Lower bounds from spin-reflection positivity for a six-site piece of the square lattice in the Hubbard model

The sites, with one orbital each, lie on a square grid:

 1   2
 3   4   5
     6

The six nearest-neighbour bonds are 1–2, 3–4–5, 1–3, 2–4 and 4–6. The Hamiltonian is H = −t Σ hᵢⱼ + U Σ nᵢ↑nᵢ↓, where hᵢⱼ = Σσ (c†ᵢσ cⱼσ + h.c.) hops along a bond. Here t = 1 and U = 8, so energies are in units of t.

E(M) is the lowest energy of this finite lattice model with six electrons and Sᶻ = M, that is, with total spin at least M. We certify these energies and the spin gap.

Bounds are rounded outwards (lower ones down, upper ones up), unless marked ≈. Differences and percentages come from the printed numbers, and errors marked < are rounded up.

Sites 2, 3, 5 and 6 form one sublattice, against two in the other, and we start from half the difference, M = 1. Exchange particles and holes for the down spins, with a sign on one sublattice. A state becomes a 15×15 matrix W, indexed by the occupations a of four up electrons and b of four down holes. H acts as L(W) = TW + WT + D∘W, where T is the spinless hopping, ∘ multiplies entries, and D(a, b) = 32 − 8a·b. The cross term is minus a Gram matrix.

Replacing a Hermitian W by |W| can't raise that term and changes no other, so some lowest state has W₀ ⪰ 0 (Lieb). If W ≻ 0 and L(W) ⪰ eW, then E(1) tr(W₀W) = tr(W₀L(W)) ≥ e tr(W₀W). This matrix form of Barta's bound needs only 15×15 factorizations for 225 amplitudes. The one-electron levels are ±2.288, ±0.874 and 0 (twice). W = 1 has L(W) = 2T, so the lowest four give e ≈ 2×(−3.162) = −6.324. The best determinant found gives −1.45004 and a converged Lanczos vector −1.79771. Errors below are measured from the latter, as shares of the correlation energy between the two, 0.34767.

The matrix exp(−βT) is a projected spin-density-wave state, and multiplying its entries by exp(−gD), a Gutzwiller factor, keeps it positive. With tr W² = 1 and δ = 10⁻⁷ added to the diagonal, the largest e and the Rayleigh quotient bracket E(1) (a dash is below −100):

β | g = 0 | g = 0.05 | g = 0.1 | g = 0.2 | g = 0.3
0.1 | [−4.2, −1.00] | [−4.8, −0.7] | [−5.3, −0.5] | [−5.9, −0.2] | [−6.1, −0.1]
0.2 | [−2.59, −1.46] | [−3.6, −1.22] | [−4.4, −0.93] | [−5.4, −0.4] | [−5.9, −0.2]
0.3 | [−6.7, −1.47] | [−2.58, −1.48] | [−3.6, −1.22] | [−4.9, −0.6] | [−5.7, −0.3]
0.5 | [−27, −0.80] | [−5.7, −1.51] | [−2.42, −1.54] | [−4.2, −0.97] | [−5.3, −0.4]
1 | [–, 1.2] | [−17, −0.6] | [−4.5, −1.51] | [−3.3, −1.36] | [−4.7, −0.7]
2 | [–, 2.9] | [−25, 0.5] | [−8.7, −1.01] | [−3.7, −1.47] | [−4.5, −0.89]

The best lower bound here, at β = 0.5 and g = 0.1, errs by 179%, and the best upper bound, at the same point, by 74%. Lanczos vectors grown from W = 1 needn't be positive, so δ is tuned for their lower bounds.

steps | least eigenvalue of W | δ | E(1) ≥ | error | E(1) ≤ | error
4 | 0.1 | 0.03 | −2.30 | 144% | −1.577 | 63%
8 | 0.03 | 0.03 | −2.38 | 167% | −1.760 | 11%
12 | 0.01 | 0.003 | −2.11 | 90% | −1.7961 | 0.46%
16 | 0.01 | 3×10⁻⁴ | −1.840 | 12% | −1.79768 | 0.0086%
24 | 0.02 | 3×10⁻⁵ | −1.7989 | 0.34% | −1.79771 | <0.003%

After 37 Lanczos steps, W's eigenvalues begin 0.804, 0.318, 0.266, 0.213 and 0.208. With δ = 10⁻⁷ it proves −1.79772 ≤ E(1) ≤ −1.79771, in 0.01 s. Other sectors go the same way.

M | size of W | free electrons | E(M) ≥ | E(M) ≤ | E(M) − E(M − 1)
0 | 20 | −6.324 | −1.7978 | −1.7977 | –
1 | 15 | −6.324 | −1.7978 | −1.7977 | [−0.0001, 0.0001]
2 | 6 | −4.576 | −1.2626 | −1.2625 | [0.5351, 0.5353]
3 | 1 | 0.000 | 0.0000 | 0.0000 | [1.2625, 1.2626]

So E(1) belongs to a triplet, no state lies more than 0.0001 below it, and the lowest state of higher spin is 0.5351 to 0.5353 above it, against 1.748 for free electrons.